Bosons with density-assisted hopping on the Lieb lattice at filling 1/2

Each site of the infinite Lieb lattice (A sites at the corners of squares and B sites on their edges) holds any number of bosons, n = b†b. An A site (1/3 of all) has 4 neighbours, and a B site has 2 neighbours.
H = −Σ_⟨ij⟩ K_ij + Σ u_i, with K_ij = b_i†b_j + 0.05b_i†(n_i + n_j)b_j + h.c. and u = n(n − 1).
Bound e, the lowest energy per site at mean density ⟨n⟩ = 1/2.

Bounds and percentage ranges are rounded outwards (lower ends down, upper ends up). Gaps and other percentages come from the printed numbers.

Anderson's bound writes H as a sum of overlapping cluster Hamiltonians h, each at least its lowest level. A chemical potential handles the density: replacing u by v = u + 2.2n shifts e by 1.1. Each h conserves N = Σ n, so small N can be diagonalized (levels at or near the minimum are rounded down, to certified floors). For the tail of large N, h is bounded by a sum of one-site floors, since K_ij ≤ κ_i + κ_j with κ = 0.95n + 0.1n².
A bond, from A to B, has h = −K₁₂ + ¼v₁ + ½v₂. On |0, 2⟩, |1, 1⟩, |2, 0⟩ it is [3.2, −1.05√2, 0; −1.05√2, 1.65, −1.05√2; 0, −1.05√2, 1.6]. For N = 0…4 the lowest levels are 0, −0.2122, −0.2127, 0.012, 0.467. For whole n the floor is 0.15n² − 0.65n ≥ 0.6n − 2.6 on A and 0.4n² − 0.35n ≥ 0.6n − 0.55 on B, so h ≥ 0.6N − 3.15, which is at least −0.15 from N = 5 on. So e ≥ −1.1 + 4/3 × (−0.2127) ≥ −1.384.

For the star of bonds around an A site, let h be u + 2.26n at the centre, plus the mean of 2u + 4.52n − 4K over its 4 neighbours. For N = 0…5 the lowest levels are 0, −0.383, −0.5604, −0.558, −0.387, −0.049, and none is below 0.456 from there to N = 8. For whole n the floor is 0.6n² − 2.54n ≥ 0.9n − 4.92 on the centre and 0.4n² − 0.32n ≥ 0.9n − 0.84 on each of 4 tips, so h ≥ 0.9N − 8.28, which is at least −0.18 from N = 9 on. The stars add up to H with u replaced by u + 2.26n, so e ≥ −1.13 + 1/3 × (−0.5604) ≥ −1.317.

Trial states bound e from above. The best Gutzwiller product of one-site states that was found has probabilities P(0), P(1), … ≈ 0.452, 0.415, 0.117, 0.015, 0.001, <0.001, … with |⟨b⟩| = 0.83 on A, and 0.646, 0.309, 0.042, 0.003, <0.001, … with |⟨b⟩| = 0.63 on B. From its unrounded amplitudes, on-site energy 0.17942 and hopping −1.44236 give e ≤ −1.262. Products of clusters of 2 and 1 sites, holding 1/4 of the bonds, give −1.264. Those of 4 sites, holding 9/16 of the bonds, give −1.267.

In the table, a cluster's bonds first have equal weights within a class, each with its share of its ends. Then each u, n and bond gets its own weight. The chemical potential is optimized for every entry. Sectors up to the listed N (lower for a row's smaller clusters) are certified one by one, on symmetric states, which hold the lowest level by Perron–Frobenius. A double star is a bond and every bond that touches it. An asterisk means that the tail's floor is reached, so a higher N could do better. Gaps from the reweighted bounds to −1.267 are relative to T = 1.44, the size of the hopping energy in the cluster product.
clusters | sites | N ≤ | states in the largest sector | e ≥ (equal) | e ≥ (reweighted) | gap | seconds
bonds | 2 | 24 | 25 | −1.383 | −1.383 | 8.1% | 0.1
stars | 5, 3 | 13 | 194 | −1.327 | −1.317 | 3.5% | 0.4
double stars | 6 | 15 | 3771 | −1.312 | −1.310* | 3.0% | 1

For the double stars, leaving the weights of n, of u or of the bonds unoptimized gives −1.310, −1.311 or −1.311. With all weights free, also making equivalent sites agree on every P(n) up to n = 4 gives −1.309. Thus −1.309 ≤ e ≤ −1.267, and the Gutzwiller bound is too high by 0.34% to 3.3% of T.

With the hopping scaled by s, using reweighted double stars:
s | e ≥ | Gutzwiller e ≤ | its largest |⟨b⟩|
1/4 | −0.271 | −0.236 | 0.71
1/2 | −0.603 (limited by the tail) | −0.557 | 0.78
3/4 | −0.953 (limited by the tail) | −0.905 | 0.81
5/4 | −1.670 | −1.625 | 0.83
As e is concave in s, the true hopping energy at s = 1 is at least (−1.67 + 1.267)/0.25 = −1.612 and at most (−1.267 + 0.271)/0.75 = −1.328.